Raising a lower bound with dressed operators: 4 electrons in 5 orbitals of triplet carbonyl sulfide

Triplet carbonyl sulfide (COS, SMILES O=C=S). It lies in the xy plane. Bond lengths in Å: O–C 1.18; C–S 1.74. We keep 4 electrons in 5 localized ROHF/cc-pVDZ orbitals of the triplet, and freeze the other 26. Filled in the mean field: 1 = πz(O–C). Half filled: 2 = p(S), 3 = σ*(O–C–S). Empty: 4 = πz*(O–C), 5 = outer πz(O–C). Outer orbitals lie beyond the valence shells.

Let a_p and b_p remove an up and a down electron from orbital p, and E_pq = a_p†a_q + b_p†b_q. Then H = Σ h_pq E_pq + ½ Σ (pq|rs) (E_pq E_rs − δ_qr E_ps) is defined by these rounded integrals, with h_pq = h_qp and (pq|rs) = (qp|rs) = (rs|pq). Any others are set to zero. That can drop small repulsion integrals, apart from their mean field, which we add to h. With that and the rounding, this H is only a model of the active space. Energies are in millihartree.
h11 = −1849, h22 = −1196, h33 = −1474, h44 = −1378, h55 = −518, h14 = −64, h15 = 211, h23 = 71, h45 = 13
(11|11) = 633, (11|22) = 221, (11|33) = 413, (11|44) = 505, (11|55) = 507, (22|22) = 474, (22|33) = 278, (22|44) = 266, (22|55) = 213, (33|33) = 480, (33|44) = 457, (33|55) = 367, (44|44) = 545, (44|55) = 433, (55|55) = 444
(13|13) = 13, (14|14) = 134, (15|15) = 88, (23|23) = 10, (24|24) = 3, (34|34) = 32, (35|35) = 8, (45|45) = 62
(11|14) = 110, (11|15) = −126, (11|23) = −19, (11|45) = −41, (22|14) = −26, (22|15) = −13, (22|23) = 2, (22|45) = 3, (33|14) = −24, (33|15) = −75, (33|23) = 4, (33|45) = 30, (44|14) = −23, (44|15) = −103, (44|23) = −2, (44|45) = 35, (55|14) = 65, (55|15) = −79, (55|23) = −13, (55|45) = −18
(12|34) = −3, (13|24) = −3, (13|34) = −8, (13|35) = −6, (14|15) = −39, (14|23) = −15, (14|45) = −73, (15|23) = 4, (15|45) = 24, (23|45) = 9, (24|34) = 3, (34|35) = 7

E₀ is the lowest energy of this finite-basis H for 4 electrons with total spin 1. ⟨H⟩ is linear in the moments γ_pq = ⟨E_pq⟩ and Γ(pq|rs) = ⟨E_pq E_rs⟩ − δ_qr γ_ps, the spin-free one- and two-electron reduced density matrices (RDMs). As H is real, we can take the state to be real, with γ_pq = γ_qp and Γ(pq|rs) = Γ(rs|pq) = Γ(qp|sr). Minimizing ⟨H⟩ over all values of the moments that meet a chosen set of necessary conditions is a semidefinite program, and gives a lower bound (the variational 2-RDM method, or bootstrap).

Our operators are the excitations E_pq, the triplet excitations M_pq = √6 b_p†a_q, the singlet pairs S_pq = b_q a_p + b_p a_q, the triplet pairs T_pq = √6 a_q a_p, the hole pairs S† and T†, and c_p = √2 a_p and c†. The square roots only clear fractions. Averaging a state over all directions of its spin leaves γ and Γ unchanged, so we always do so, for trial states too. Then γ and Γ determine the averages of our operators' products. Normal ordering gives
⟨S_pq†S_rs⟩ = Γ(pr|qs) + Γ(ps|qr)
⟨T_pq†T_rs⟩ = Γ(pr|qs) − Γ(ps|qr)
For holes, add 2δ_pq w_rs + 2δ_rs w_pq − δ_ps w_rq − δ_rq w_ps to each Γ(pq|rs), where w = δ − γ.

The N-representability conditions that we impose are:
- Sum rules, two for the number of electrons and one for the total spin: Σ γ_pp = 4, Σ_r Γ(pq|rr) = 3γ_pq and Σ Γ(pq|qp) = −4.
- Box bounds: 0 ≤ γ_pp ≤ 2, 0 ≤ Γ(pp|qq) ≤ 4, and any other γ is within ±1 and Γ within ±2.
- ⟨A†A⟩ ≥ 0 for each single operator A above.
- The square O†O has ⟨O†O⟩ ≥ 0 for every real combination O of the operators in a chosen basis, so that their moment matrix ⟨A†B⟩ is positive semidefinite. It has a block for each type of operator, and the constant 1 counts as type E. Complete blocks give the P (S, T), Q (S†, T†) and G (E, M) conditions.

This H is small enough to diagonalize, so we do that first. To make a trial state, we take the main kets of the exact lowest state, and optimize and round their amplitudes. This trial state, which we don't normalize, gives an upper bound. In its kets, pq creates the singlet pair a_p†b_q† + a_q†b_p†, pp creates a_p†b_p†, and a lone p creates a_p†.
ψ = 100|11 2 3⟩ − 14|44 2 3⟩ − 4|14 2 3⟩ + 3|34 1 2⟩ + 3|45 2 3⟩ − 3|55 2 3⟩
Its energy is U ≈ −4236.117, and its correlation energy, counted from its first ket, is 24. The orbitals hold 1.95, 1.00, 1.00, 0.04 and 0.00 electrons, each rounded separately. By the gap we mean U minus the lower bound, and by a gain or loss a rise or fall of the lower bound. We also solve with complete blocks beforehand, and use that bound and E₀ to judge our progress and decide when to stop.

We start with these operators in the basis:
Complete blocks: E, M
The bound is then −4248.99.

The solver's cost grows with the size of the moment matrix, so here we add dressed operators: fixed combinations of up to 8 terms, each of which takes only one row. To find candidates, we take the matrix that each block would have if it were complete, as 1 − θ times its value at the minimizer plus θ times its value in ψ. We search it for small submatrices with a negative eigenvalue, and round the lowest eigenvectors of the most promising. There are three ways to use each: imposing only its own square, adding it to the basis as one operator, so that it can mix with the others in its block, and adding each of its terms separately. Each way includes the one before. At each step we try each candidate as one operator, and keep the one that gains most. Afterwards we compare the three ways for the winner and a random sample of the others. Choices are made before rounding, and ties or very near ties are broken arbitrarily. Gains, losses and computed bounds follow from the rounded gaps, so a very small gain or loss shows as zero. Moments, matrix entries, weights and other diagnostics are each rounded from unrounded values, so they can disagree in the last digits, or show as zero when small. Numbers are computed in floating point unless they are called proved. Proved bounds are rounded outwards, and the windows between them come from the printed numbers, as do percentages. By the minimizer we mean the optimal moments, taken near their analytic centre if they aren't unique.

The dual solution is a certificate: it writes ⟨H⟩ as the bound plus nonnegative terms, such as weighted squares. A term's slack is its value in ψ, so the slacks add up to the gap and show where the bound, or ψ, falls short. In a tight certificate, an operator's square can therefore have a large weight only if the operator nearly annihilates ψ. A certificate's split into squares isn't unique, so squares that we quote in different places can come from different splits. If a square averages to −v at the minimizer, forcing it up to zero should raise the bound by about kv²/2, where k is its stiffness. A new operator often gains more than that, since it allows other squares too. One extra solve gives the stiffness of every square: 1/k = gᵀ(∇²Φ)⁻¹g, where g is the gradient of that average with respect to the independent moments, and Φ = −μ Σ log det is the interior-point solver's barrier, summed over the blocks and scalar inequalities, at the central path's point with μ = gap/200.

Step 1. The gap is 12.87. We try 11 candidates, and show 5.
Slack in each block or other part of the certificate, leaving out any that rounds to zero: single operators 0.3, E 10.1, M 2.5.
Terms with most slack, taking at most one from each block: the square of E34 + 0.23 E43 − 0.18 E13 + 0.13 E35 + … with weight 62 has 4.2; the square of M14 − 0.89 M45 + 0.33 M44 + 0.31 M15 + … with weight 43 has 1.2.
The minimizer has Γ(34|34) = −0.20 (0.00 in ψ; coefficient 32 in ⟨H⟩, counting every term with this moment), Γ(33|33) = 0 and Γ(44|44) = 0.08. For O = S33 + 0.8 S44,
⟨O†O⟩ = 2Γ(33|33) + 1.28Γ(44|44) + 3.2Γ(34|34) = 0.00 + 0.10 − 0.64 = −0.54, against 0.049 in ψ.
θ | O | ⟨O†O⟩ | in ψ | k | kv²/2 | gain from its square | as one operator | as separate terms
0 | S33 + 0.9 S44 + 0.4 S22 + 0.2 S11 | −1.0 | 0.02 | 9.1 | 4.6 | 3.83 | 3.83 | 5.30
0 | S33 + 0.8 S44 | −0.54 | 0.049 | 19 | 2.8 | 2.40 | 2.40 | 2.90
0 | S33 + 0.8 S44 + 0.5 S22 | −0.77 | 0.049 | 10 | 3.0 | 2.68 | 2.68 | 4.46
0 | S11† + S33† + 0.6 S22† + 0.3 S44† | −0.83 | 0.11 | 2.9 | 1.0 | 1.19 | 1.19 | 2.64
0.7 | S33† + 0.9 S11† + 0.7 S22† − 0.4 S23† + 0.2 S44† | −0.89 | 0.030 | 2.9 | 1.1 | 1.33 | 1.33 | 3.58
We keep S33 + 0.9 S44 + 0.4 S22 + 0.2 S11. To see why S44 and S11 go together, note that S44|44 2 3⟩ = S11|11 2 3⟩. These kets have amplitudes −14 and 100 in ψ, so they cancel in S44 + 0.14 S11. Its square averages to 0 in ψ, against 0.076 for S44 alone.

Step 2. The gap is 9.04. We try 10 candidates, and show 5.
Slack by part: single operators 0.3, E 6.6, M 1.9, S 0.2.
Terms with most slack: the square of E34 − 0.93 E13 + 0.53 E35 − 0.16 E24 + … with weight 28 has 1.5; the square of M14 − 0.99 M45 + 0.44 M44 + 0.39 M15 + … with weight 34 has 0.8.
The minimizer has Γ(34|53) = 0.012 (0.005 in ψ; coefficient 14 in ⟨H⟩) and Γ(33|45) = −0.014 (−0.010 in ψ; coefficient 60 in ⟨H⟩). For A = T35, B = T34, C = T24 and D = T13,
⟨A†A⟩ = Γ(33|55) − Γ(35|53) = 0.00650
⟨A†B⟩ = Γ(33|45) − Γ(34|53) = −0.02558, ⟨B†B⟩ = Γ(33|44) − Γ(34|43) = 0.1321
⟨A†C⟩ = Γ(23|45) − Γ(25|43) = 0.0122, ⟨B†C⟩ = Γ(23|44) − Γ(24|43) = −0.029, ⟨C†C⟩ = Γ(22|44) − Γ(24|42) = 0.12
⟨A†D⟩ = Γ(13|35) − Γ(15|33) = 0.0415, ⟨B†D⟩ = Γ(13|34) − Γ(14|33) = 0.139, ⟨C†D⟩ = Γ(12|34) − Γ(14|32) = 0.03, ⟨D†D⟩ = Γ(11|33) − Γ(13|31) = 2.83
So O = A + 0.2B − 0.05C − 0.02D has ⟨O†O⟩ = −0.00037, against 0.0023 in ψ.
θ | O | ⟨O†O⟩ | in ψ | k | kv²/2 | gain from its square | as one operator | as separate terms
0 | S33 + 0.7 S23 | −0.10 | <0.001 | 210 | 1.1 | 1.28 | 2.21 | 2.48
0 | S22† − 0.7 S23† + 0.6 S33† − 0.1 S44† | −0.29 | 0.039 | 28 | 1.2 | 1.21 | 1.21 | 2.08
0.7 | T15 + 0.1 T14 | −0.00016 | 0.000026 | 97000 | <0.01 | 0.02 | 0.02 | 0.02
0 | T35 + 0.2 T34 − 0.05 T24 − 0.02 T13 | −0.00037 | 0.0023 | 4200 | <0.01 | 0.00 | 0.00 | 0.00
0.7 | T15 + 0.1 T14 − 0.1 T45 | −0.00022 | 0.000026 | 95000 | <0.01 | 0.02 | 0.02 | 0.03
We keep S33 + 0.7 S23.

Step 3. The gap is 6.83. We try 12 candidates, and show 6.
The minimizer has Γ(35|35) = −0.046 (0.00 in ψ; coefficient 8 in ⟨H⟩), Γ(33|33) = 0 and Γ(55|55) = 0.00. For O = S33 + S55,
⟨O†O⟩ = 2Γ(33|33) + 2Γ(55|55) + 4Γ(35|35) = 0.000 + 0.000 − 0.184 = −0.184, against 0.004 in ψ.
θ | O | ⟨O†O⟩ | in ψ | k | kv²/2 | gain from its square | as one operator | as separate terms
0 | S33 + S55 | −0.18 | 0.004 | 11 | 0.18 | 0.12 | 0.28 | 0.49
0 | S33 + 0.8 S55 + 0.5 S45 | −0.20 | <0.001 | 29 | 0.58 | 0.30 | 0.52 | 0.92
0 | S11† + 0.8 S33† + 0.2 S44† | −0.21 | 0.025 | 7.9 | 0.17 | 0.15 | 0.15 | 0.19
0 | T35 + 0.4 T25 + 0.2 T34 | −0.010 | 0.0027 | 1600 | 0.08 | 0.06 | 0.06 | 0.06
0.7 | T35 + 0.4 T25 + 0.2 T34 + 0.1 T24 − 0.01 T13 | −0.011 | 0.0020 | 1600 | 0.10 | 0.07 | 0.07 | 0.08
0.7 | T35 + 0.3 T25 + 0.2 T34 | −0.0091 | 0.0024 | 2000 | 0.08 | 0.06 | 0.06 | 0.06
We keep S33 + 0.8 S55 + 0.5 S45. Since S45 takes an electron from the nearly empty outer πz(O–C), it nearly annihilates ψ, and its square averages to only 0.0035 there.

Step 4. The gap is 6.31. We try 11 candidates, and show 6.
Slack by part: single operators 0.7, E 3.6, M 1.9, S 0.1.
Terms with most slack: the square of E13 − 0.7 E35 − 0.47 E34 − 0.17 E24 + … with weight 27 has 0.9; the square of M14 − 0.71 M45 + 0.48 M15 − 0.18 M11 + … with weight 48 has 0.7.
The minimizer has Γ(23|55) = −0.004 (0.000 in ψ; coefficient −26 in ⟨H⟩) and Γ(13|35) = 0.031 (−0.001 in ψ; coefficient −12 in ⟨H⟩). For A = T35, B = T25, C = T34 and D = T13,
⟨A†A⟩ = Γ(33|55) − Γ(35|53) = 0.0045
⟨A†B⟩ = Γ(23|55) − Γ(25|53) = −0.0056, ⟨B†B⟩ = Γ(22|55) − Γ(25|52) = 0.010
⟨A†C⟩ = Γ(33|45) − Γ(34|53) = −0.0215, ⟨B†C⟩ = Γ(23|54) − Γ(24|53) = 0.005, ⟨C†C⟩ = Γ(33|44) − Γ(34|43) = 0.119
⟨A†D⟩ = Γ(13|35) − Γ(15|33) = 0.048, ⟨B†D⟩ = Γ(12|35) − Γ(15|32) = 0.00, ⟨C†D⟩ = Γ(13|34) − Γ(14|33) = 0.13, ⟨D†D⟩ = Γ(11|33) − Γ(13|31) = 2.88
So O = A + 0.4B + 0.2C − 0.03D has ⟨O†O⟩ = −0.0033, against 0.0040 in ψ.
θ | O | ⟨O†O⟩ | in ψ | k | kv²/2 | gain from its square | as one operator | as separate terms
0 | S22 − S44 − S55 + 0.6 S23 + 0.6 S33 − 0.2 S11 | −0.63 | 0.004 | 2.1 | 0.42 | 0.31 | 0.48 | 1.97
0 | S55 − 0.9 S33 − 0.7 S22 | −0.23 | 0.004 | 10 | 0.26 | 0.19 | 0.73 | 1.86
0 | S33 − S55 | −0.13 | 0.004 | 38 | 0.32 | 0.21 | 0.36 | 0.40
0 | S11† + 0.8 S33† + 0.2 S44† | −0.17 | 0.025 | 8.3 | 0.12 | 0.11 | 0.11 | 0.14
0.7 | S11† + 0.8 S33† − 0.5 S23† + 0.1 S44† − 0.05 S45† | −0.24 | 0.010 | 5.9 | 0.17 | 0.14 | 0.14 | 0.20
0 | T35 + 0.4 T25 + 0.2 T34 − 0.03 T13 | −0.0033 | 0.0040 | 1600 | 0.01 | 0.00 | 0.00 | 0.00
We keep S55 − 0.9 S33 − 0.7 S22. Since S55 takes an electron from the nearly empty outer πz(O–C), it nearly annihilates ψ, and its square averages to only 0.0035 there.

Step 5. The gap is 5.58. We try 13 candidates, and show 4.
The minimizer has Γ(13|13) = −0.08 (0.00 in ψ; coefficient 13 in ⟨H⟩). For A = S11†, B = S33†, C = S23† and D = S44†,
⟨A†A⟩ = 4 − 4γ11 + 2Γ(11|11) = 0.11
⟨A†B⟩ = 2Γ(13|13) = −0.15, ⟨B†B⟩ = 4 − 4γ33 + 2Γ(33|33) = 0.07
⟨A†C⟩ = 2Γ(12|13) = 0.05, ⟨B†C⟩ = −2γ23 + 2Γ(23|33) = 0.05, ⟨C†C⟩ = 2 − γ22 − γ33 + Γ(22|33) + Γ(23|32) = 0.08
⟨A†D⟩ = 2Γ(14|14) = −0.63, ⟨B†D⟩ = 2Γ(34|34) = 0.05, ⟨C†D⟩ = 2Γ(24|34) = −0.05, ⟨D†D⟩ = 4 − 4γ44 + 2Γ(44|44) = 3.86
So O = A + 0.8B − 0.4C + 0.1D has ⟨O†O⟩ = −0.22, against 0.017 in ψ.
θ | O | ⟨O†O⟩ | in ψ | k | kv²/2 | gain from its square | as one operator | as separate terms
0 | S22 + 0.9 S44 − 0.8 S45 − 0.7 S33 + 0.5 S23 + 0.1 S11 | −0.39 | 0.010 | 5.5 | 0.42 | 0.28 | 0.98 | 1.24
0 | S45 + 0.9 S33 − 0.7 S22 | −0.16 | 0.004 | 5.9 | 0.08 | 0.06 | 1.08 | 1.13
0 | S11† + 0.8 S33† − 0.4 S23† + 0.1 S44† | −0.22 | 0.017 | 6.4 | 0.15 | 0.14 | 0.14 | 0.17
0 | S12† − S13† | −0.063 | 0.050 | 170 | 0.34 | 0.22 | 0.22 | 0.23
We keep S45 + 0.9 S33 − 0.7 S22.

Step 6. The gap is 4.50. We try 11 candidates, and show 5.
Terms with most slack: the square of E13 − 0.44 E34 − 0.35 E35 − 0.15 E24 + … with weight 26 has 0.9; the square of S34 with weight 39 has 0.8.
The minimizer has γ23 = −0.04 (0.00 in ψ; coefficient 142 in ⟨H⟩) and γ22 = 1.011 (1.000 in ψ). For A = S22† and B = S23†,
⟨A†A⟩ = 4 − 4γ22 + 2Γ(22|22) = 0
⟨A†B⟩ = −2γ23 + 2Γ(22|23) = 0.041, ⟨B†B⟩ = 2 − γ22 − γ33 + Γ(22|33) + Γ(23|32) = 0.08
So O = A − 0.4B has ⟨O†O⟩ = −0.020, against 0.0001 in ψ.
θ | O | ⟨O†O⟩ | in ψ | k | kv²/2 | gain from its square | as one operator | as separate terms
0.7 | S24 + S34 − 0.04 S13 | −0.12 | 0.040 | 180 | 1.3 | 0.88 | 0.88 | 0.99
0.7 | S11† + 0.9 S33† + 0.1 S44† | −0.18 | 0.017 | 6.6 | 0.11 | 0.10 | 0.10 | 0.17
0 | S22† − 0.4 S23† | −0.020 | 0.0001 | 1300 | 0.26 | 0.26 | 0.26 | 0.26
0.7 | S11† + 0.8 S33† − 0.5 S23† + 0.1 S44† − 0.1 S45† | −0.24 | 0.013 | 5.8 | 0.17 | 0.15 | 0.15 | 0.24
0 | T35 + 0.5 T25 + 0.3 T34 + 0.2 T24 − 0.04 T13 | −0.0022 | 0.0050 | 1300 | <0.01 | 0.00 | 0.00 | 0.01
We keep S24 + S34 − 0.04 S13.

Step 7. The gap is 3.62. We try 13 candidates, and show 5.
The minimizer has Γ(13|13) = −0.103 (0.00 in ψ; coefficient 13 in ⟨H⟩), γ11 = 1.944, γ33 = 0.984, Γ(11|11) = 1.94 and Γ(33|33) = 0. For O = S33† + 0.9 S11†,
⟨O†O⟩ = [4 − 4γ33 + 2Γ(33|33)] + 0.81[4 − 4γ11 + 2Γ(11|11)] + 3.6Γ(13|13) = 0.06 + 0.08 − 0.37 = −0.23, against 0.070 in ψ.
θ | O | ⟨O†O⟩ | in ψ | k | kv²/2 | gain from its square | as one operator | as separate terms
0 | S33 − 0.5 S45 + 0.07 S11 | −0.020 | 0.012 | 230 | 0.05 | 0.08 | 0.19 | 0.20
0 | S34 + 0.4 S24 | −0.0048 | 0.024 | 5300 | 0.06 | 0.06 | 0.07 | 0.11
0 | S22† − 0.4 S23† | −0.010 | 0.0001 | 1600 | 0.08 | 0.08 | 0.08 | 0.08
0 | S33† + 0.9 S11† | −0.23 | 0.070 | 4.6 | 0.12 | 0.10 | 0.10 | 0.10
0 | T35 + 0.4 T25 + 0.4 T34 + 0.2 T24 − 0.04 T13 | −0.0042 | 0.0057 | 930 | 0.01 | 0.01 | 0.01 | 0.01
We keep S33 − 0.5 S45 + 0.07 S11.

Step 8. The gap is 3.43. We try 12 candidates, and show 5.
Slack by part: single operators 0.36, E 1.94, M 0.57, S 0.56.
The minimizer has Γ(22|23) = −0.015 (0.000 in ψ; coefficient 4 in ⟨H⟩) and Γ(22|33) = 0.982 (1.000 in ψ). For A = S14, B = S23, C = S22 and D = S11,
⟨A†A⟩ = Γ(11|44) + Γ(14|41) = 0.008
⟨A†B⟩ = Γ(12|43) + Γ(13|42) = 0.009, ⟨B†B⟩ = Γ(22|33) + Γ(23|32) = 0.033
⟨A†C⟩ = 2Γ(12|42) = 0.006, ⟨B†C⟩ = 2Γ(22|23) = −0.031, ⟨C†C⟩ = 2Γ(22|22) = 0.038
⟨A†D⟩ = 2Γ(11|14) = −0.13, ⟨B†D⟩ = 2Γ(12|13) = 0.04, ⟨C†D⟩ = 2Γ(12|12) = 0.09, ⟨D†D⟩ = 2Γ(11|11) = 3.87
So O = A − 0.8B − 0.7C + 0.06D has ⟨O†O⟩ = −0.023, against 0.0053 in ψ.
θ | O | ⟨O†O⟩ | in ψ | k | kv²/2 | gain from its square | as one operator | as separate terms
0 | S14 − 0.8 S23 − 0.7 S22 + 0.06 S11 | −0.023 | 0.0053 | 62 | 0.02 | 0.02 | 0.02 | 0.03
0.7 | S11† + 0.9 S33† + 0.1 S44† | −0.18 | 0.017 | 5.7 | 0.09 | 0.08 | 0.08 | 0.12
0.7 | S11† + 0.7 S33† − 0.6 S22† − 0.3 S23† + 0.1 S44† − 0.1 S45† | −0.29 | 0.013 | 3.4 | 0.14 | 0.12 | 0.12 | 0.37
0 | T35 + 0.3 T34 − 0.03 T13 | −0.0013 | 0.0027 | 3400 | <0.01 | 0.00 | 0.00 | 0.00
0 | T35 + 0.4 T25 + 0.3 T34 + 0.2 T24 − 0.04 T13 − 0.01 T12 | −0.0027 | 0.0051 | 1300 | <0.01 | 0.00 | 0.00 | 0.01
We keep S11† + 0.7 S33† − 0.6 S22† − 0.3 S23† + 0.1 S44† − 0.1 S45†. Note that S11†|44 2 3⟩ = S44†|11 2 3⟩. These kets have amplitudes −14 and 100 in ψ, so they cancel in S11† + 0.14 S44†. Its square averages to 0.011 in ψ, against 0.087 for S11† alone.

Step 9. The gap is 3.31. We try 13 candidates, and show 5.
Terms with most slack: the square of E13 − 0.59 E34 − 0.33 E35 − 0.09 E43 + … with weight 21 has 0.7; the square of S24 + S34 − 0.04 S13 with weight 10 has 0.40.
The minimizer has Γ(34|43) = −0.049 (−0.022 in ψ; coefficient 32 in ⟨H⟩) and Γ(23|44) = −0.028 (0.000 in ψ; coefficient −4 in ⟨H⟩). For A = S34 and B = S24,
⟨A†A⟩ = Γ(33|44) + Γ(34|43) = 0
⟨A†B⟩ = Γ(23|44) + Γ(24|43) = −0.013, ⟨B†B⟩ = Γ(22|44) + Γ(24|42) = 0.029
So O = A + 0.4B has ⟨O†O⟩ = −0.0058, against 0.024 in ψ.
θ | O | ⟨O†O⟩ | in ψ | k | kv²/2 | gain from its square | as one operator | as separate terms
0 | S34 + 0.4 S24 | −0.0058 | 0.024 | 5100 | 0.09 | 0.07 | 0.08 | 0.11
0 | S22 − 0.9 S14 + 0.8 S23 − 0.8 S44 − 0.1 S11 | −0.038 | 0.0052 | 13 | 0.01 | 0.00 | 0.02 | 0.03
0 | S22† − 0.4 S23† | −0.011 | 0.0001 | 1500 | 0.09 | 0.07 | 0.11 | 0.11
0.7 | S11† + 0.8 S22† + 0.6 S33† − 0.5 S23† + 0.1 S44† − 0.1 S45† | −0.19 | 0.013 | 2.6 | 0.05 | 0.04 | 0.07 | 0.25
0 | S11† + 0.8 S22† + 0.5 S33† + 0.1 S44† | −0.13 | 0.017 | 3.5 | 0.03 | 0.02 | 0.04 | 0.10
We keep S22† − 0.4 S23†.

Step 10. The gap is 3.20. We try 15 candidates, and show 6.
The minimizer has γ23 = −0.023 (0.000 in ψ; coefficient 142 in ⟨H⟩). For A = S22†, B = S23† and C = S33†,
⟨A†A⟩ = 4 − 4γ22 + 2Γ(22|22) = 0.006
⟨A†B⟩ = −2γ23 + 2Γ(22|23) = 0.017, ⟨B†B⟩ = 2 − γ22 − γ33 + Γ(22|33) + Γ(23|32) = 0.046
⟨A†C⟩ = 2Γ(23|23) = 0.001, ⟨B†C⟩ = −2γ23 + 2Γ(23|33) = 0.046, ⟨C†C⟩ = 4 − 4γ33 + 2Γ(33|33) = 0.055
So O = A − 0.8B + 0.6C has ⟨O†O⟩ = −0.015, against 0.0006 in ψ.
θ | O | ⟨O†O⟩ | in ψ | k | kv²/2 | gain from its square | as one operator | as separate terms
0 | S34 + 0.4 S24 | −0.0058 | 0.024 | 4800 | 0.08 | 0.07 | 0.08 | 0.12
0 | S22 − 0.7 S44 − 0.6 S14 + 0.5 S55 + 0.4 S23 − 0.1 S11 | −0.052 | 0.0002 | 19 | 0.03 | 0.01 | 0.04 | 0.07
0.7 | S22 − 0.9 S44 + 0.8 S55 − 0.1 S11 | −0.042 | <0.0001 | 11 | 0.01 | 0.00 | 0.04 | 0.04
0 | S12† − 0.8 S13† | −0.023 | 0.040 | 130 | 0.03 | 0.02 | 0.02 | 0.02
0 | S22† − 0.8 S23† + 0.6 S33† | −0.015 | 0.0006 | 380 | 0.04 | 0.05 | 0.06 | 0.07
0 | T14† − 0.2 T15† + 0.02 T45† | −0.0031 | 0.0075 | 1700 | 0.01 | 0.01 | 0.01 | 0.01
We keep S34 + 0.4 S24.

Step 11. The gap is 3.12. We try 12 candidates, and show 6.
The minimizer has Γ(22|23) = −0.022 (0.000 in ψ; coefficient 4 in ⟨H⟩) and Γ(24|24) = 0.014 (0.000 in ψ; coefficient 3 in ⟨H⟩). For A = S22, B = S44, C = S23 and D = S11,
⟨A†A⟩ = 2Γ(22|22) = 0.037
⟨A†B⟩ = 2Γ(24|24) = 0.0279, ⟨B†B⟩ = 2Γ(44|44) = 0.106
⟨A†C⟩ = 2Γ(22|23) = −0.043, ⟨B†C⟩ = 2Γ(24|34) = −0.004, ⟨C†C⟩ = Γ(22|33) + Γ(23|32) = 0.052
⟨A†D⟩ = 2Γ(12|12) = −0.002, ⟨B†D⟩ = 2Γ(14|14) = −0.603, ⟨C†D⟩ = 2Γ(12|13) = −0.02, ⟨D†D⟩ = 2Γ(11|11) = 3.88
So O = A − 0.9B + 0.6C − 0.1D has ⟨O†O⟩ = −0.023, against 0.0030 in ψ.
θ | O | ⟨O†O⟩ | in ψ | k | kv²/2 | gain from its square | as one operator | as separate terms
0 | S22 − 0.8 S44 − 0.6 S33 + 0.6 S55 + 0.4 S23 + 0.4 S45 − 0.1 S11 | −0.050 | 0.0003 | 11 | 0.01 | 0.00 | 0.04 | 0.04
0 | S22 − 0.9 S44 + 0.6 S23 − 0.1 S11 | −0.023 | 0.0030 | 27 | 0.01 | 0.00 | 0.04 | 0.04
0 | S15 + 0.2 S45 | −0.00029 | 0.00014 | 320000 | 0.01 | 0.02 | 0.04 | 0.08
0 | S22† − 0.8 S23† + 0.6 S33† | −0.016 | 0.0006 | 350 | 0.04 | 0.04 | 0.05 | 0.06
0 | S11† + 0.4 S33† + 0.16 S44† − 0.1 S45† | −0.015 | 0.0082 | 79 | 0.01 | 0.01 | 0.03 | 0.12
0 | T35 + 0.4 T25 + 0.3 T34 + 0.1 T24 − 0.04 T13 | −0.0031 | 0.0043 | 1400 | 0.01 | 0.01 | 0.01 | 0.01
We keep S22† − 0.8 S23† + 0.6 S33†.

Step 12. The gap is 3.07. We try 13 candidates, and show 5.
The minimizer has Γ(13|13) = −0.016 (0.000 in ψ; coefficient 13 in ⟨H⟩) and Γ(11|11) = 1.940 (1.951 in ψ). For A = S11†, B = S33† and C = S44†,
⟨A†A⟩ = 4 − 4γ11 + 2Γ(11|11) = 0.097
⟨A†B⟩ = 2Γ(13|13) = −0.032, ⟨B†B⟩ = 4 − 4γ33 + 2Γ(33|33) = 0.058
⟨A†C⟩ = 2Γ(14|14) = −0.602, ⟨B†C⟩ = 2Γ(34|34) = 0.00, ⟨C†C⟩ = 4 − 4γ44 + 2Γ(44|44) = 3.88
So O = A + 0.5B + 0.15C has ⟨O†O⟩ = −0.014, against 0.011 in ψ.
θ | O | ⟨O†O⟩ | in ψ | k | kv²/2 | gain from its square | as one operator | as separate terms
0 | S33 − 0.7 S22 − 0.3 S23 − 0.3 S45 − 0.3 S55 | −0.015 | 0.0001 | 230 | 0.03 | 0.06 | 0.09 | 0.09
0 | S33 − 0.7 S22 − 0.4 S23 | −0.012 | 0.0001 | 550 | 0.04 | 0.05 | 0.09 | 0.09
0 | S11† + 0.4 S33† + 0.15 S44† − 0.1 S45† + 0.04 S55† | −0.021 | 0.0041 | 85 | 0.02 | 0.02 | 0.04 | 0.23
0 | S11† + 0.5 S33† + 0.15 S44† | −0.014 | 0.011 | 54 | 0.01 | 0.01 | 0.03 | 0.07
0 | T35 + 0.3 T25 + 0.3 T34 + 0.1 T24 − 0.04 T13 | −0.0029 | 0.0043 | 1800 | 0.01 | 0.01 | 0.01 | 0.01
We keep S33 − 0.7 S22 − 0.3 S23 − 0.3 S45 − 0.3 S55.

Step 13. The gap is 2.981. We try 13 candidates, and show 5.
θ | O | ⟨O†O⟩ | in ψ | k | kv²/2 | gain from its square | as one operator | as separate terms
0 | S15 + 0.2 S45 | −0.00030 | 0.00014 | 320000 | 0.014 | 0.024 | 0.043 | 0.043
0 | S11† + 0.4 S33† + 0.3 S23† + 0.2 S44† − 0.06 S45† + 0.03 S55† | −0.039 | 0.014 | 29 | 0.022 | 0.020 | 0.084 | 0.241
0 | S11† + 0.6 S33† + 0.15 S44† | −0.035 | 0.011 | 49 | 0.030 | 0.029 | 0.067 | 0.112
0.7 | S11† + 0.6 S33† + 0.14 S44† − 0.06 S45† | −0.040 | 0.0035 | 49 | 0.039 | 0.039 | 0.059 | 0.112
0 | T35 + 0.3 T34 − 0.04 T13 | −0.0024 | 0.0040 | 3200 | 0.009 | 0.008 | 0.008 | 0.009
We keep S11† + 0.4 S33† + 0.3 S23† + 0.2 S44† − 0.06 S45† + 0.03 S55†.

With 13 dressed operators, the bound is −4239.014 and the gap is 2.897. We stop here, because the gap meets our target of 2.963. We did try 13 more candidates, which would have gained up to 0.166, but we leave them out. The operators' squares alone would leave a gap of 6.18, and their separate terms (17 operators) would leave 2.716.
For comparison, a greedy search with up to 13 plain operators, which also adds many operators at once and prunes them, picks these, with the gap after each: S22, S33 and S44 → 8.41; S11 and S55 → 5.74; S23 → 4.73; S45 → 4.34; S24 and S34 → 3.37; S22† and S23† → 3.25; S11† and S33† → 3.04.

Completing every block, which gives all of P, Q and G, would leave a gap of 2.415. Adding the T1 and T2 conditions as well, ⟨O†O + OO†⟩ ≥ 0 for every cubic O, would leave 0.292.

The sum-of-squares certificate for the conditions that we chose, rounded to rational numbers and verified in exact arithmetic, proves E₀ ≥ −4239.015. These are some of its main squares:
weight | operator | slack
327 | E11 + 0.89 E44 + 0.86 E55 − 2.51 + … | 0.19
230 | E15 − 0.09 E33 − 0.09 E14 + 0.1 + … | 0.08
192 | E45 − 0.49 E14 + 0.23 E33 − 0.26 + … | 0.06
136 | E14 + 0.16 E41 − 0.13 E55 + 0.18 + … | 0.11
117 | M15 + 0.29 M44 − 0.13 M45 + 0.12 M11 + … | 0.22
69 | M14 − 0.31 M11 + 0.19 M44 − 0.17 M45 + … | 0.25
The sum E11 + E44 counts the electrons in πz(O–C) and πz*(O–C) together, and that number fluctuates much less than its parts: its variance is 0.0053 in ψ, against 0.087 for E11 alone.

With the trial state, we have proved −4239.015 ≤ E₀ ≤ −4236.116, a window of 2.899, or 12% of ψ's correlation energy. Our earlier diagonalization gave E₀ ≈ −4236.402, so the lower bound is off by 2.613 and the upper by 0.286.